Lower bounds from spin-reflection positivity for a 14-site piece of the square lattice in the attractive Hubbard model

The sites, with one orbital each, lie on a square grid:

     1   2   3
 4   5   6   7   8
     9      10  11
    12  13  14

The 17 nearest-neighbour bonds are 1–2–3, 4–5–6–7–8, 10–11, 12–13–14, 1–5, 2–6, 3–7, 5–9, 7–10, 8–11, 9–12 and 10–14. The Hamiltonian is H = −Σ tᵢⱼhᵢⱼ + U Σ nᵢ↑nᵢ↓, where hᵢⱼ = Σσ (c†ᵢσ cⱼσ + h.c.) hops along a bond. The hopping tᵢⱼ is 0.5 on 9–12, and 1 on the other bonds, with U = −8.

E(N) is the lowest energy of this finite lattice model with N electrons. We certify E(4) and its even neighbours.

Bounds are rounded outwards (lower ones down, upper ones up), unless marked ≈. Differences and percentages come from the printed numbers.

Every multiplet of 4 electrons has a state with two of each spin. Its amplitudes form a 91×91 matrix W, indexed by the up and down occupations a and b. H acts as L(W) = TW + WT + D∘W, where T is the one-body operator for two spinless fermions, ∘ multiplies entries and D(a, b) = −8a·b. So D is minus a Gram matrix.

Replacing a Hermitian W by |W| can't raise that term and changes no other, so some lowest state has W₀ ⪰ 0 (Lieb). If W ≻ 0 and L(W) ⪰ eW, then E(4) tr(W₀W) = tr(W₀L(W)) ≥ e tr(W₀W). This matrix form of Barta's bound needs only 91×91 factorizations for 8,281 amplitudes. The one-electron levels are ±2.731, ±2.089, ±1.591, ±1.161, ±0.611, ±0.418 and 0 (twice). W = 1 has L(W) = 2T − 16, so the lowest two give e ≈ 2×(−4.820) − 16 = −25.640. The best determinant found gives −17.99930 and a converged Lanczos vector −18.63959. Errors below are measured from the latter, as shares of the correlation energy between the two, 0.64029.

The matrix exp(−βT) is a number-projected BCS state, and multiplying its entries by exp(−gD), a Gutzwiller factor, keeps it positive. With tr W² = 1 and δ = 10⁻⁷ added to the diagonal, the largest e and the Rayleigh quotient bracket E(4) (a dash is below −100):

β | g = 0 | g = 0.05 | g = 0.1 | g = 0.2 | g = 0.3
0.1 | [−22.4, −17.3] | [−23.4, −16.9] | [−24.0, −16.7] | [−24.9, −16.3] | [−25.3, −16.1]
0.2 | [−20.2, −18.00] | [−21.5, −17.66] | [−22.6, −17.2] | [−24.1, −16.6] | [−24.9, −16.2]
0.3 | [−28.0, −18.06] | [−20.1, −18.04] | [−21.4, −17.68] | [−23.4, −16.9] | [−24.6, −16.4]
0.5 | [−67, −17.2] | [−24.1, −18.16] | [−19.59, −18.17] | [−22.1, −17.3] | [−23.9, −16.6]
1 | [–, −14.9] | [−37, −17.0] | [−22.6, −18.14] | [−20.5, −17.97] | [−22.6, −17.1]
2 | [–, −13.4] | [−45, −15.6] | [−28.2, −17.3] | [−22.7, −18.11] | [−22.6, −17.3]

The best lower bound here, at β = 0.5 and g = 0.1, errs by 148%, and the best upper bound, at the same point, by 73%. Lanczos vectors grown from W = 1 needn't be positive, so δ is tuned for their lower bounds.

steps | least eigenvalue of W | δ | E(4) ≥ | error | E(4) ≤ | error
4 | 0.02 | 0.03 | −19.73 | 170% | −18.200 | 69%
8 | −0.03 | 0.1 | −20.85 | 345% | −18.530 | 17%
12 | −0.01 | 0.03 | −21.17 | 395% | −18.612 | 4.3%
16 | −0.003 | 0.01 | −20.85 | 345% | −18.6345 | 0.79%
24 | −9×10⁻⁵ | 0.001 | −19.50 | 134% | −18.63939 | 0.031%
32 | 3×10⁻⁴ | 10⁻⁴ | −18.78 | 22% | −18.63958 | 0.0016%

After 107 Lanczos steps, W's eigenvalues begin 0.666, 0.339, 0.286, 0.219 and 0.213. With δ = 10⁻⁹ it proves −18.63960 ≤ E(4) ≤ −18.63959, in 0.1 s. Other sectors go the same way.

N | size of W | free electrons | E(N) ≥ | E(N) ≤ | E(N) − E(N − 2)
2 | 14 | −5.462 | −9.4569 | −9.4568 | –
4 | 91 | −9.640 | −18.6396 | −18.6395 | [−9.1828, −9.1826]
6 | 364 | −12.822 | −27.4635 | −27.4634 | [−8.8240, −8.8238]
8 | 1001 | −15.144 | −36.1722 | −36.1721 | [−8.7088, −8.7086]

So at N = 4 the next pair costs 0.3586 to 0.3590 more than the last, against 0.996 for free electrons.